Spin conditions in density-matrix bounds: silabenzene (C₅H₆Si) with C1–H1 at 1.3 Å, (8e, 8o)

The model geometry is planar C2v, with these bond lengths in Å: C1–C2, C1–C5 1.39; C2–C3, C4–C5 1.38; Si–C3, Si–C4 1.80; C1–H1 1.08; C2–H2, C5–H6 1.08; C3–H3, C4–H5 1.08; Si–H4 1.45. Angles: C5–C1–C2 126°, C3–C2–C1 126°, H2–C2–C1 116°, H3–C3–C2 118°. From there C1–H1 is set to 1.3 Å, the pieces moving rigidly. H is the Coulomb Hamiltonian of 8 electrons in the 8 natural orbitals of a CASSCF/6-31G solution, averaged equally over ³A₁ and ¹A₁, with 21 inner orbitals (12 a₁, 1 b₁, 8 b₂) kept full. This finite model is defined by its integrals in double precision, and its lower bounds say nothing about the continuum.

Orbitals (C2v labels; main atomic weights):
1 (a₁): σ(C1–H1); H1 1s 47%, C1 2p 40%
2 (b₁): π(C–C); C2/C5 2p 45%, C3/C4 2p 25%, C1 2p 25%
3 (a₂): π(C2–C3, C4–C5); C3/C4 2p 52%, C2/C5 2p 48%
4 (b₁): π(Si–C); Si 3p 42%, C1 2p 27%, C3/C4 2p 26%
5 (b₁): π*(Si–C); Si 3p 47%, C3/C4 2p 24%
6 (a₂): π*(C2–C3, C4–C5); C2/C5 2p 51%, C3/C4 2p 48%
7 (b₁): π*(C–C); C2/C5 2p 44%, C1 2p 25%
8 (a₁): σ*(C1–H1); H1 1s 52%, C1 2p 30%

The determinant Φ with occupations |22211000⟩ and unpaired spins up lies at −481.4604 hartree. E is H's lowest triplet eigenvalue, in millihartree (mEh) from there, and −E will be called the correlation energy. How much does each way of imposing the spin tighten the lower bound, and can the bounds order the triplet and the singlet of this H?

Energy bounds are rounded outwards (lower ones down, upper ones up), unless marked ≈. The gaps and percentages that follow come from the printed numbers.

⟨H⟩ is linear in the one- and two-electron density matrices (the moments), so its minimum under conditions that every state obeys is a lower bound, here certified in interval arithmetic. The minimizing moments are called the optimum. With annihilators a, occupations n = a†a and their total N, ⟨B†B⟩ ≥ 0 for any linear combination B of monomials aa (D), a†a† (Q) or a†a (G). For aaa (T1) or a†aa (T2), the three-electron terms cancel in ⟨B†B + BB†⟩ ≥ 0. T2′ is ⟨B†B + CC†⟩ ≥ 0, where C is of type a†aa and B adds single annihilators to it.

Full CI (584 ³A₁ functions) gives a state Ψ with the leading weights |22211000⟩ 0.794, |22120100⟩ 0.058, |22011200⟩ 0.018, |21111110⟩ 0.018, |21220010⟩ 0.018, |02211002⟩ 0.014 and occupations 1.961, 1.916, 1.832, 1.073, 0.928, 0.172, 0.081, 0.039. Ψ proves E ≤ −109.450 and is numerically exact, so a lower bound's gap to that is its own slack. The lowest singlet (¹A₁, led by |22220000⟩ 0.843, |22111100⟩ 0.036) is at most −209.544, the lowest quintet (⁵A₁, led by |22111100⟩ 0.803, |21211010⟩ 0.083) is at most 63.6 and the lowest septet (⁷A₁, led by |21111110⟩ 0.970, |01111112⟩ 0.017) is at most 359.1.

With only ⟨X(N − 8)⟩ = 0, for X = 1 or a†a, every spin is admitted, so the singlet caps the bound at −209.544. ⟨X(S_z − 1)⟩ = 0 admits every S ≥ 1. ⟨S²⟩ = 2 on spin-averaged moments admits mixtures, such as 2/3 singlet and 1/3 quintet (2/3×0 + 1/3×6 = 2). Those trial states give 2/3×(−209.544) + 1/3×63.6 ≈ −118.5, which is below E and caps that bound. One can also fix ⟨S²⟩ together with any S_z of the triplet. In the top component, S_z = 1, which is Ψ's and has 5 ↑ and 3 ↓ electrons, ⟨S₋S₊⟩ = 2 − 1×2 = 0, so ⟨XS₊⟩ = 0 as well.

Lower bounds on E, with gaps over the correlation energy:
imposed | moments | DQG | DQG+T1 | DQG+T1+T2′ | seconds | ⟨S²⟩ at DQG
no spin | 352 | −226.2 (107%) | −214.3 (96%) | −210.3 (92%) | 0.09/0.2/1.2 | 0.01
S², averaged | 352 | −163.7 (50%) | −133.1 (22%) | −128.21 (17%) | 0.08/0.2/1.2 | 2.00
S_z = 1 alone | 876 | −116.90 (6.8%) | −111.68 (2.0%) | −109.710 (0.24%) | 0.4/0.9/6.3 | 2.01
S², S_z = 0 | 876 | −163.7 (50%) | −132.9 (21%) | −128.01 (17%) | 0.4/0.7/5.5 | 2.00
S², S_z = 1, S₊ | 876 | −116.78 (6.7%) | −111.60 (2.0%) | −109.698 (0.23%) | 0.4/0.8/6.4 | 2.00

The top component closes 86% of the averaged DQG gap. In a true triplet, the projection theorem gives that component's n↑, n↓ = n/2 ± 1/2 ⟨s·S⟩ for an orbital with occupation n and spin s. At the DQG optima (uncertified):
orbital | n↑, n↓ in Ψ | top component | averaged n | averaged ⟨s·S⟩ | implied n↑, n↓
1 | 0.982, 0.980 | 0.979, 0.977 | 1.920 | 0.115 | 1.018, 0.903
2 | 0.978, 0.937 | 0.976, 0.940 | 1.880 | 0.112 | 0.996, 0.884
3 | 0.955, 0.877 | 0.955, 0.853 | 1.698 | 0.362 | 1.030, 0.668
4 | 0.975, 0.098 | 0.973, 0.115 | 1.673 | 0.412 | 1.043, 0.631
5 | 0.905, 0.023 | 0.886, 0.025 | 0.329 | 0.419 | 0.374, −0.045
6 | 0.125, 0.047 | 0.149, 0.047 | 0.305 | 0.360 | 0.333, −0.028
7 | 0.061, 0.020 | 0.059, 0.022 | 0.120 | 0.111 | 0.116, 0.005
8 | 0.020, 0.018 | 0.023, 0.020 | 0.076 | 0.110 | 0.093, −0.017
No triplet has n₁↑ = 1.018, n₃↑ = 1.030, n₄↑ = 1.043, n₅↓ = −0.045, n₆↓ = −0.028 or n₈↓ = −0.017.

With S_z = 1 alone, the DQG optimum breaks ⟨XS₊⟩ = 0 for X = a†₇↓a₇↑.
term of XS₊ | Ψ | that optimum
a†₁↑a†₇↓a₇↑a₁↓ | 0.000 | 0.000
a†₂↑a†₇↓a₇↑a₂↓ | 0.003 | 0.003
a†₃↑a†₇↓a₇↑a₃↓ | 0.000 | −0.001
a†₄↑a†₇↓a₇↑a₄↓ | −0.002 | −0.003
a†₅↑a†₇↓a₇↑a₅↓ | −0.002 | −0.004
a†₆↑a†₇↓a₇↑a₆↓ | −0.010 | −0.009
n₇↓ − n₇↑n₇↓ | 0.013 | 0.010
a†₇↓a†₈↑a₈↓a₇↑ | −0.001 | −0.001
sum | 0.001 (0 before rounding) | −0.005

Even in the top component, the DQG optimum violates T1, for example on orbitals 1 [σ(C1–H1)], 6 [π*(C2–C3, C4–C5)] and 8 [σ*(C1–H1)]. For B = a₈↑a₆↑a₁↑ (braces are anticommutators), {B†, B} = n₁↑n₆↑n₈↑ + (1−n₁↑)(1−n₆↑)(1−n₈↑) = 1 − n₁↑ − n₆↑ − n₈↑ + n₁↑n₆↑ + n₁↑n₈↑ + n₆↑n₈↑ has the rounded mean 0.000 in Ψ, but −0.010 in that optimum. Alone, this inequality gives E ≥ −116.58, closing 2.7% of the gap.

There too, the DQG optimum violates T2, for example on orbitals 1 [σ(C1–H1)], 3 [π(C2–C3, C4–C5)] and 8 [σ*(C1–H1)]. For B = a†₃↓a₈↑a₁↑, {B†, B} = n₁↑(1−n₃↓)n₈↑ + (1−n₁↑)n₃↓(1−n₈↑) = n₃↓ − n₁↑n₃↓ + n₁↑n₈↑ − n₃↓n₈↑ has the rounded mean 0.000 in Ψ, but −0.009 in that optimum. Alone, this inequality gives E ≥ −116.64, closing 1.9% of the gap.

With averaged moments, the DQG optimum violates T1, for example on orbitals 2 [π(C–C)], 4 [π(Si–C)] and 5 [π*(Si–C)]. Take B₁ = a₄↓a₄↑a₂↑ and B₂ = a₅↓a₅↑a₂↑.
rounded mean of | averaged Ψ | DQG
{B₁†, B₁} = n₂↑n₄↑n₄↓ + (1−n₂↑)(1−n₄↑)(1−n₄↓) = 1 − n₂↑ − n₄↑ − n₄↓ + n₂↑n₄↑ + n₂↑n₄↓ + n₄↑n₄↓ | 0.079 | 0.727
{B₂†, B₂} = n₂↑n₅↑n₅↓ + (1−n₂↑)(1−n₅↑)(1−n₅↓) | 0.026 | 0.002
{B₁†, B₂} = [n₂↑ + (1−n₂↑)]a†₄↑a†₄↓a₅↓a₅↑ = a†₄↑a†₄↓a₅↓a₅↑ | −0.032 | −0.131
In the last column the cross term's size exceeds the Cauchy–Schwarz limit √(0.727×0.002) = 0.038. For B = B₁ + 4B₂, ⟨B†B + BB†⟩ = 0.727 + 16×0.002 − 8×0.131 = −0.289, against 0.239 in the averaged Ψ.

The singlet is bounded with averaged moments and ⟨S²⟩ = 0. With the top component's bounds and the two trial energies, that encloses its height above the triplet.
conditions | singlet ≥ | at least | at most
DQG | −225.88 | −225.88 − (−109.450) = −116.430 | −209.544 − (−116.78) = −92.764
DQG+T1 | −213.95 | −213.95 − (−109.450) = −104.500 | −209.544 − (−111.60) = −97.944
DQG+T1+T2′ | −210.283 | −210.283 − (−109.450) = −100.833 | −209.544 − (−109.698) = −99.846
DQG proves that the singlet is the lower of the two in these orbitals, and the last rung pins the splitting to a width of 0.987, or 0.99% of the trial energies' difference.